Order of two Bloch levels at Γ in a body-centred cubic lattice with space group Im3̄m

A particle in the infinite continuum has H = −∇² + V, with

V = −0.8 C₁ − 0.4 C₂ − 0.3 C₃
C₁ = cos(x + y) + cos(x − y) + cyclic
C₂ = cos 2x + cos 2y + cos 2z
C₃ = cos(2x + 2y) + cos(2x − 2y) + cyclic

Lengths are in units of a/2π and energies of (2πħ/a)²/2m, for a cube of side a. Reciprocal vectors G = (h, j, l) have integer entries with h + j + l even, and |G|² = h² + j² + l².

At Bloch vector k = (0, 0, 0), sector A is even under (x, y, z) → (x, −z, −y) and (x, y, −z), and odd under (−x, y, z). Sector B is even under (−y, −x, z) and (x, y, −z), and odd under (−x, y, z). Bound their lowest levels, E_A and E_B, and Δ = E_B − E_A. “+ cyclic” adds the two images, under x → y → z → x, of all the terms before it in its sum.

Bounds are rounded outwards (lower ones down, upper ones up). Percentages and bounds on Δ come from the printed numbers.

Term by term, V ≥ v = −(0.8×6 + 0.4×3 + 0.3×6) = −7.8.

Sector A has symmetrized waves of kinetic energy 2, 4, 6, …, of which 13 are needed.

function | kinetic energy t | mean square
f₁ = sin x cos y + sin x cos z | 2 | 1/2
f₂ = sin 2x | 4 | 1/2
f₃ = sin 2x cos y cos z | 6 | 1/8
f₄ = sin x cos 2y cos z + sin x cos y cos 2z | 6 | 1/4
f₅ = sin 2x cos 2y + sin 2x cos 2z | 8 | 1/2
f₆ = sin 3x cos y + sin 3x cos z | 10 | 1/2
f₇ = sin x cos 3y + sin x cos 3z | 10 | 1/2
f₈ = sin 2x cos 2y cos 2z | 12 | 1/8
f₉ = sin 3x cos 2y cos z + sin 3x cos y cos 2z | 14 | 1/4
f₁₀ = sin x cos 3y cos 2z + sin x cos 2y cos 3z | 14 | 1/4
f₁₁ = sin 4x | 16 | 1/2
f₁₂ = sin 3x cos 3y + sin 3x cos 3z | 18 | 1/2
f₁₃ = sin 4x cos 2y + sin 4x cos 2z | 20 | 1/2

C₁f₁ = f₁ + f₂ + 2 f₃ + f₄ + (1/2) f₅
C₂f₁ = f₄ + (1/2) f₆ + (1/2) f₇
C₃f₁ = −(1/2) f₁ + (1/2) f₆ − (1/2) f₇ + f₉ + f₁₀ + (1/2) f₁₂
Vf₁ = −0.65 f₁ − 0.8 f₂ − 1.6 f₃ − 1.2 f₄ − 0.4 f₅ − 0.35 f₆ − 0.05 f₇ − 0.3 f₉ − 0.3 f₁₀ − 0.15 f₁₂
C₁f₂ = f₁ + 2 f₃ + f₆
C₂f₂ = f₅ + (1/2) f₁₁
C₃f₂ = 2 f₈ + f₁₃
Vf₂ = −0.8 f₁ − 1.6 f₃ − 0.4 f₅ − 0.8 f₆ − 0.6 f₈ − 0.2 f₁₁ − 0.3 f₁₃

So f₁ has energy θ = 2 − 0.65 = 1.35, and squared couplings (after normalization) w₂ = 0.8² = 0.64, w₃ = 1.6²/4 = 0.64, w₄ = 1.2²/2 = 0.72, w₅ = 0.4² = 0.16, w₆ = 0.35² = 0.1225, w₇ = 0.05² = 0.0025, w₉ = 0.3²/2 = 0.045, w₁₀ = 0.3²/2 = 0.045 and w₁₂ = 0.15² = 0.0225. Orthogonal to f₁ and f₂, H ≥ t + v ≥ 6 − 7.8 = −1.8. So E = −2.33 is a lower bound if the Schur complement of H − E on f₁ and f₂ is nonnegative. Each other function lowers that by at most the product of its couplings over t + v − E, which leaves 1/2 × [[a, b], [b, c]], with
a = 3.68 − 1.36/0.53 − 0.16/2.53 − 0.125/4.53 − 0.09/8.53 − 0.0225/12.53 ≥ 1.01
c = 6.33 − 0.64/0.53 − 0.16/2.53 − 0.64/4.53 − 0.09/6.53 − 0.04/10.53 − 0.09/14.53 ≥ 4.894
|b| = |−0.8 − 0.64/0.53 − 0.16/2.53 − 0.28/4.53| ≤ 2.133
As a > 0 and ac ≥ b², E_A ≥ −2.33. From above, f₁ + u f₂ has energy (1.35 − 1.6 u + 4 u²)/(1 + u²), and u = 0.28 gives E_A ≤ 1.13.

Sector B starts at t = 2, 6, 6, …, of which 14 are needed.

function | t | mean square
g₁ = sin x sin y | 2 | 1/4
g₂ = sin 2x sin y cos z + sin x sin 2y cos z | 6 | 1/4
g₃ = sin x sin y cos 2z | 6 | 1/8
g₄ = sin 2x sin 2y | 8 | 1/4
g₅ = sin 3x sin y + sin x sin 3y | 10 | 1/2
g₆ = sin 2x sin 2y cos 2z | 12 | 1/8
g₇ = sin 3x sin 2y cos z + sin 2x sin 3y cos z | 14 | 1/4
g₈ = sin 3x sin y cos 2z + sin x sin 3y cos 2z | 14 | 1/4
g₉ = sin 2x sin y cos 3z + sin x sin 2y cos 3z | 14 | 1/4
g₁₀ = sin 4x sin y cos z + sin x sin 4y cos z | 18 | 1/4
g₁₁ = sin 3x sin 3y | 18 | 1/4
g₁₂ = sin 3x sin 2y cos 3z + sin 2x sin 3y cos 3z | 22 | 1/4
g₁₃ = sin 4x sin 3y cos z + sin 3x sin 4y cos z | 26 | 1/4
g₁₄ = sin 4x sin y cos 3z + sin x sin 4y cos 3z | 26 | 1/4

C₁g₁ = g₂ + (1/2) g₄
C₂g₁ = −g₁ + g₃ + (1/2) g₅
C₃g₁ = (1/2) g₁ − 2 g₃ − (1/2) g₅ + g₈ + (1/2) g₁₁
Vg₁ = 0.25 g₁ − 0.8 g₂ + 0.2 g₃ − 0.4 g₄ − 0.05 g₅ − 0.3 g₈ − 0.15 g₁₁
C₁g₂ = g₁ + (1/2) g₂ + g₃ + g₄ + (1/2) g₅ + g₆ + (1/2) g₇ + (1/2) g₈
C₂g₂ = (1/2) g₇ + (1/2) g₉ + (1/2) g₁₀
C₃g₂ = −(1/2) g₂ + (1/2) g₇ − (1/2) g₉ + (1/2) g₁₂ + (1/2) g₁₃ + (1/2) g₁₄
Vg₂ = −0.8 g₁ − 0.25 g₂ − 0.8 g₃ − 0.8 g₄ − 0.4 g₅ − 0.8 g₆ − 0.75 g₇ − 0.4 g₈ − 0.05 g₉ − 0.2 g₁₀ − 0.15 g₁₂ − 0.15 g₁₃ − 0.15 g₁₄

Here θ = 2 + 0.25 = 2.25, and w₂ = 0.8² = 0.64, w₃ = 0.2²/2 = 0.02, w₄ = 0.4² = 0.16, w₅ = 0.05²×2 = 0.005, w₈ = 0.3² = 0.09 and w₁₁ = 0.15² = 0.0225. Keeping g₁ and g₂, with E = −1.85 below 6 − 7.8:
a = 4.1 − 0.02/0.05 − 0.16/2.05 − 0.005/4.05 − 0.09/8.05 − 0.0225/12.05 ≥ 3.607
c = 7.6 − 0.32/0.05 − 0.64/2.05 − 0.32/4.05 − 0.32/6.05 − 0.725/8.05 − 0.04/12.05 − 0.0225/16.05 − 0.045/20.05 ≥ 0.658
|b| = |−0.8 + 0.08/0.05 − 0.32/2.05 − 0.04/4.05 − 0.12/8.05| ≤ 0.62
As a > 0 and ac ≥ b², E_B ≥ −1.85. From above, g₁ + u g₂ has energy (2.25 − 1.6 u + 5.75 u²)/(1 + u²), and u = 0.22 gives E_B ≤ 2.08.

So far −2.98 ≤ Δ ≤ 4.41, which leaves the order open. Now let P project on a sector's n functions of least kinetic energy, listed above or not. Ritz's upper bound ignores the rest. Schur's lower bound keeps the couplings to them, but lowers V to −7.8 among them. Aronszajn's lowers W = V + 7.8 ≥ 0 to WP(PWP)⁻¹PW, and also bounds the second level, which Temple's inequality needs.

sector | n | Ritz (upper) | Schur | Aronszajn | Temple | (upper − best lower)/splitting | time
A | 1 | 1.35 | −3.94 | −3.84 | no bound | 349% | 5 ms
A | 4 | 0.75 | −0.59 | −0.36 | −6.97 | 75% | 4 ms
A | 11 | 0.514 | 0.486 | 0.489 | 0.431 | 1.7% | 5 ms
A | 26 | 0.49714 | 0.49672 | 0.49674 | 0.49415 | 0.027% | 7 ms
A | 59 | 0.49680437 | 0.49680357 | 0.49680359 | 0.49679309 | 5.2×10⁻⁵% | 11 ms
B | 1 | 2.25 | −1.97 | −1.88 | no bound | 278% | 4 ms
B | 3 | 2.08 | −0.05 | 0.07 | no bound | 135% | 4 ms
B | 9 | 1.9899 | 1.9803 | 1.9808 | 1.9619 | 0.61% | 6 ms
B | 21 | 1.98456 | 1.98445 | 1.98445 | 1.98377 | 0.0074% | 6 ms
B | 50 | 1.98447271 | 1.98447248 | 1.98447249 | 1.98446947 | 1.5×10⁻⁵% | 11 ms

Hence 1.48766812 ≤ Δ ≤ 1.48766912, and A is lower. Among all the levels at this k (uncertified), E_A is shared by bands 2 to 4 and E_B is shared by bands 6 to 8.

First-order perturbation theory gives Δ = 0.9. Second order gives 1.35 − 0.64/2 − 1.36/4 − 0.16/6 − 0.125/8 − 0.09/12 − 0.0225/16 ≈ 0.6388 for A, which is provably too high, by about 9.5% of |Δ|. For B it gives 2.25 − 0.66/4 − 0.16/6 − 0.005/8 − 0.09/12 − 0.0225/16 ≈ 2.0488, which is provably too high, by about 4.3% of |Δ|.

Against E_A ≈ 0.49680, at n = 11 the Ritz value, 0.51389, is 0.01709 too high and the Schur bound, 0.48692, is 0.00988 too low. The omitted part of the state has mean kinetic energy 19 and mean potential −2.4 (uncertified), where the bound assumes −7.8. Giving every omitted function the least of their kinetic energies, 16, makes the Schur bound 0.47701, which multiplies its error by 2.0.